Particular solutions in a convex hexagon

The vertices are A(0, 0), B(5, 0), C(8, 2), D(9, 3), E(8, 4) and F(0, 5), anticlockwise. Enclose the lowest eigenvalues of the continuum −∇² with hard walls.

Bounds are rounded outwards (lower ones down, upper ones up), and the relative error ε is rounded up.

In polar coordinates about a corner, with θ = 0 on the next side and continuous across the polygon, write [ν] = J_ν(0.824r) sin νθ. If ν is a multiple of 180°/angle, this vanishes on both adjacent sides. The sum u of the terms below solves −∇²u = 0.824²u exactly, and is fitted to be small on the walls. Every fit starts from an accurate finite-element estimate of the level.

corner | angle | terms | r, θ at (3, 2.5) | value there
A | 90° | −0.2[2] + 0.1[4] | 3.905, 39.8° | −0.0892
B | 146.31° | 1.59[1.230] + 0.47[2.461] + 0.37[3.691] | 3.202, 95.0° | 0.5729
C | 168.69° | 0.12[1.067] − 1.18[2.134] − 2.82[3.201] + 0.3[4.268] | 5.025, 129.3° | −0.5485
D | 90° | −3.3[2] − 0.99[4] | 6.021, 49.8° | −0.0696
E | 142.13° | 0.24[1.266] + 0.54[2.533] − 0.99[3.799] | 5.220, 23.8° | −0.1657
F | 82.87° | 2.63[2.172] − 1.58[4.344] | 3.905, 50.2° | 1.2958

side | u at its midpoint, corner by corner | proved bound on its size along the side
AB | −0.8046 + 0.8359 − 0.1372 + 0.1074 = 0.0015 | 0.0064
BC | 0.0284 − 0.2982 + 0.2470 + 0.0172 = −0.0056 | 0.0071
CD | 0.03584 + 0.04356 + 0.00271 − 0.08024 = 0.00187 | 0.0020
DE | 0.0307 + 0.1882 − 0.2050 − 0.0110 = 0.0029 | 0.0037
EF | −0.0210 + 0.1439 + 0.9480 − 1.0678 = 0.0031 | 0.0045
FA | −0.1385 − 0.4064 + 0.8099 − 0.2678 = −0.0028 | 0.0033

On the disc of radius 2.1 about (3, 2.5), the angular mean of u is 0.996 J₀(0.824r), whose square integrates to 0.996²π×2.1²(J₀² + J₁²), with J₀ = 0.380 and J₁ = 0.579 at the rim. So ‖u‖ ≥ 2.56. Then ε = (wall maximum)√area/‖u‖ ≤ 0.0071√34/2.56 ≤ 0.017, and Moler–Payne puts a level between 0.824²/(1 ± ε), in [0.667, 0.691]. It is λ₁, since finite elements prove λ₂ ≥ 1.23. Longer sums, with the wavenumber refitted, give:

terms | relative error ε | lower | upper | time
24 | 0.00050 | 0.67905 | 0.67974 | 0.2 s
32 | 6.9×10⁻⁵ | 0.679349 | 0.679444 | 0.2 s
40 | 1.7×10⁻⁶ | 0.6793954 | 0.6793978 | 0.3 s
48 | 2.1×10⁻⁷ | 0.67939641 | 0.67939671 | 0.4 s

With one corner left out and all 40 terms placed at the others, ε is 0.025 without B (ν = 1.230), 0.0041 without E (ν = 1.266), 0.0028 without C (ν = 1.067), 0.00062 without F (ν = 2.172), 7.5×10⁻⁶ without A (ν = 2) and 1.6×10⁻⁶ without D (ν = 2).

Higher levels are enclosed in the same way, and numbered by finite-element bounds on their neighbours.

level | the one before ≤ | the next ≥ | ε, 48 terms | enclosure
2 | 0.680 | 1.97 | 9.3×10⁻⁷ | 1.2463633 to 1.2463657
3 | 1.25 | 2.10 | 2.8×10⁻⁶ | 1.998535 to 1.998548
4 | 2.00 | 2.77 | 2.5×10⁻⁶ | 2.138941 to 2.138953